Weighted clusters for a compass–Γ-type model on the hyperkagome lattice, K = (−1, −1, −1), Γ = 1

Spins 1/2 with Pauli matrices σ = (X, Y, Z) sit on the infinite hyperkagome lattice (corner-sharing triangles in three dimensions). Its 3D cell has six sites (A1, A2, B1 to B4), and B2(1,0,1) is B2 shifted by (1,0,1) cells. Each cell's twelve bonds form three symmetry classes:
class 1, K₁ = −1: x-bonds A1–B1, A1–B4; z-bonds A2–B2(1,0,1), A2–B3 (making three-site paths)
class 2, K₂ = −1: y-bonds A1–B2, A1–B3, A2–B1(1,0,0), A2–B4(0,−1,0) (making three-site paths)
class 3, K₃ = −1: y-bonds B1–B2(0,0,1), B1–B3, B2–B4, B3–B4(0,−1,0) (making chains)
H = Σ K σᵞᵢσᵞⱼ + Γ Σ (σᵅᵢσᵝⱼ + σᵝᵢσᵅⱼ) counts each bond once, with Γ = 1. Here γ is the bond's own axis, and α and β are the other two. Bound the ground-state energy per site, e.

Bounds are rounded outwards (lower ones down, upper ones up). Unless stated otherwise, gaps and percentages come from the printed numbers.

Let k₁, k₂, k₃ be the means of ⟨σᵞσᵞ⟩ over each class and g₁, g₂, g₃ those of ⟨σᵅσᵝ + σᵝσᵅ⟩ over each class. Then e = −(2/3)k₁ − (2/3)k₂ − (2/3)k₃ + (2/3)g₁ + (2/3)g₂ + (2/3)g₃. A symmetry that permutes the bonds' axes permutes X, Y and Z with them, by a rotation that includes time reversal if the permutation is odd. One bond is diagonal in Bell states, with levels 1, 1, −3, 1. Term by term, e ≥ −2 × 3 = −6.0000.

Any state bounds e from above. These repeat a unit along the given cell vectors, perhaps with commuting or disjoint gates on top, so that interval arithmetic can evaluate them on the infinite lattice.
optimized unit | repeated by | e ≤
six unentangled spins | (1,0,0) (0,1,0) (0,0,1) | −2 + 10⁻⁶
six spins with 12 commuting gates exp(−iθSᶻSᶻ), one a bond, in local axes | (1,0,0) (0,1,0) (0,0,1) | −2.5632
one 13-site and one 11-site cluster | (2,1,1) (0,1,1) (0,1,−1) | −2.4241
one 15-site and one 9-site cluster joined by five 4-site gates | (1,2,1) (1,1,−1) (1,0,1) | −2.6032

For Anderson's cluster bound, spread one cell's total couplings, −4 for k₁, −4 for k₂, −4 for k₃, 4 for g₁, 4 for g₂ and 4 for g₃, over the matching terms in a cluster, to make an operator W. Averaged over its symmetry copies, ⟨W⟩ = 6e in the ground state, so e ≥ λ/6 for its lowest eigenvalue λ. The weights can be tuned, and other terms added with weights that cancel over equivalent places, since neither changes that average. These are five of 38 clusters tried with tuned weights, each the best trade-off of bound and simplicity in its size range, except III, picked as a weaker contrast:
I, B1 with its four neighbours: B1, A1, B3, A2(−1,0,0), B2(0,0,1)
II, B1 with its four neighbours and two further sites: B1, A1, B3, A2(−1,0,0), B2(0,0,1), B4, B2
III, A1 with its four neighbours and two further sites: A1, B1, B4, B2, B3, A2(−1,0,0), A2(0,1,0)
IV, B1 with its four neighbours and three further sites: B1, A1, B3, A2(−1,0,0), B2(0,0,1), B4, B2, B4(0,−1,0)
V, A1 with its four neighbours and six further sites: A1, B1, B4, B2, B3, A2(−1,0,0), A2(0,1,0), B2(0,0,1), B3(0,1,0), B1(0,0,−1), B4(0,−1,0)

The table has certified lower bounds on e, with the number of free weights in brackets. The gap is from a row's best bound to the best trial state's energy, relative to that energy's magnitude, 2.6032.
cluster | sites | bonds by class | equal weights | tuned weights | added pair terms | added four-site terms | gap | seconds
I | 5 | 2+2+2 | −3.0947 | −2.9483 (6) | −2.8880 (30) | none free | 11% | 0.2
II | 7 | 3+3+3 | −3.0234 | −2.8172 (12) | −2.7246 (75) | not run | 4.7% | 1
III | 7 | 2+4+2 | −3.0985 | −3.0865 (2) | −2.9290 (10) | not run | 13% | 0.2
IV | 8 | 3+3+4 | −3.0708 | −2.7977 (14) | −2.7058 (103) | not run | 3.9% | 3
V | 11 | 4+4+6 | −3.0206 | −2.7400 (8) | −2.6793 (58) | not run | 2.9% | 15
On V, tuned weights close 67% of the gap from −3.0206 and added pair terms 15%. The 5 sites of I beat the 7 of III by 0.041.

Number the sites of V from 1 to 11. Each row's terms share its weight evenly.
for | terms | equal weight | mean in a ground state of that W | tuned weight
k₁ | 1–2, 1–3 | −2 | 0.601 | −4.9
k₁ | 6–8, 7–9 | −2 | 0.859 | 0.9
k₂ | 1–4, 1–5 | −2 | 0.342 | −2.4
k₂ | 2–6, 3–7 | −2 | 0.382 | −1.6
k₃ | 2–5, 3–4 | −4/3 | 0.276 | −2.1
k₃ | 2–8, 3–9 | −4/3 | 0.220 | −1.2
k₃ | 4–10, 5–11 | −4/3 | 0.686 | −0.7
g₁ | 1–2, 1–3 | 2 | −0.788 | 3.2
g₁ | 6–8, 7–9 | 2 | −1.472 | 0.8
g₂ | 1–4, 1–5 | 2 | −0.869 | 2.4
g₂ | 2–6, 3–7 | 2 | −0.949 | 1.6
g₃ | 2–5, 3–4 | 4/3 | −0.784 | 1.9
g₃ | 2–8, 3–9 | 4/3 | −0.718 | 1.7
g₃ | 4–10, 5–11 | 4/3 | −1.514 | 0.4
Equal weights let g₃ be −1.514 on 4–10 but −0.718 on the equivalent 2–8. Tuning gives these two terms the weights 0.20 and 0.85, and both means become −1.022 in a mixture of the tuned W's lowest states. With these rounded weights, interval Cholesky factorization proves W ≥ −16.4430, so e ≥ −2.7405. The table's −2.7400 comes from a separate certificate, with the weights tuned to seven decimals.

That optimum still tells apart operators that the lattice makes equivalent. Added terms equalize the sets (a), (b) and (c) in turn, each the best of up to four tried, using three of the 50 further free weights.
set | added terms | mean just before its turn | weight
(a) | Z₁Y₁₀, Z₁Y₁₁ | −0.095 | −0.35
(a) | Y₅X₆, Y₄X₇ | 0.104 | 0.35
(b) | Z₁Z₂, Z₁Z₃ | 0.071 | −0.86
(b) | X₆X₈, X₇X₉ | 0.212 | 0.86
(c) | Y₁Y₂, Y₁Y₃ | 0.061 | −0.57
(c) | Y₆Y₈, Y₇Y₉ | 0.200 | 0.57
The 14 earlier weights are now −5.66, 1.66, −2.52, −1.48, −2.09, −1.19, −0.72, 3.12, 0.88, 1.92, 2.08, 1.74, 2.07, 0.19. With this rounding, W ≥ −16.2815, so e ≥ −2.7136, a gain of 0.0269. With unrounded weights, the three steps bring 39%, 33% and 28% of the gain. The table's −2.6793 comes from a separate certificate, with all 58 free weights tuned to seven decimals.

The best lower bound is the table's entry for V with added pair terms, whose certificate isn't printed. So −2.6793 ≤ e ≤ −2.6032, which is 0.6032 to 0.6793 below the unentangled state's −2. Diagonalizing 12 sites with periods (1,1,0) (1,0,1) (0,1,1) gives an uncertified −2.6275.
uncertified mean | optimum of cluster V | best trial state | difference × coefficient in e
k₁ | 0.6822 | 0.7561 | −0.0493
k₂ | 0.3333 | 0.2731 | 0.0401
k₃ | 0.3320 | 0.2726 | 0.0396
g₁ | −0.6238 | −0.5462 | 0.0517
g₂ | −1.0250 | −1.0287 | −0.0025
g₃ | −1.0225 | −1.0281 | −0.0037
The last column adds up to 0.0759, which differs from cluster V's gap of 0.0761 owing to rounding.

Retuning cluster IV, without added terms, at other values of Γ gives these bounds, beside some of its uncertified means:
Γ | e ≥ | g₁ | g₂ | g₃
0.25 | −1.5689 | −0.51 | −0.56 | −0.52
0.5 | −1.9120 | −0.65 | −0.88 | −0.85
0.75 | −2.3367 | −0.72 | −0.99 | −0.98
1.25 | −3.2743 | −0.77 | −1.05 | −1.06
1.5 | −3.7583 | −0.78 | −1.06 | −1.08
2 | −4.7365 | −0.81 | −1.05 | −1.09
Used as a trial state at another Γ, the original ground state has energy e + ((2/3)g₁ + (2/3)g₂ + (2/3)g₃)(Γ − 1), which can't be below that row's bound. Since e ≤ −2.6032, Γ = 2 gives (2/3)g₁ + (2/3)g₂ + (2/3)g₃ ≥ (−4.7365 + 2.6032)/1 ≥ −2.134 and Γ = 0.5 gives (2/3)g₁ + (2/3)g₂ + (2/3)g₃ ≤ (−1.9120 + 2.6032)/(−0.5) ≤ −1.382.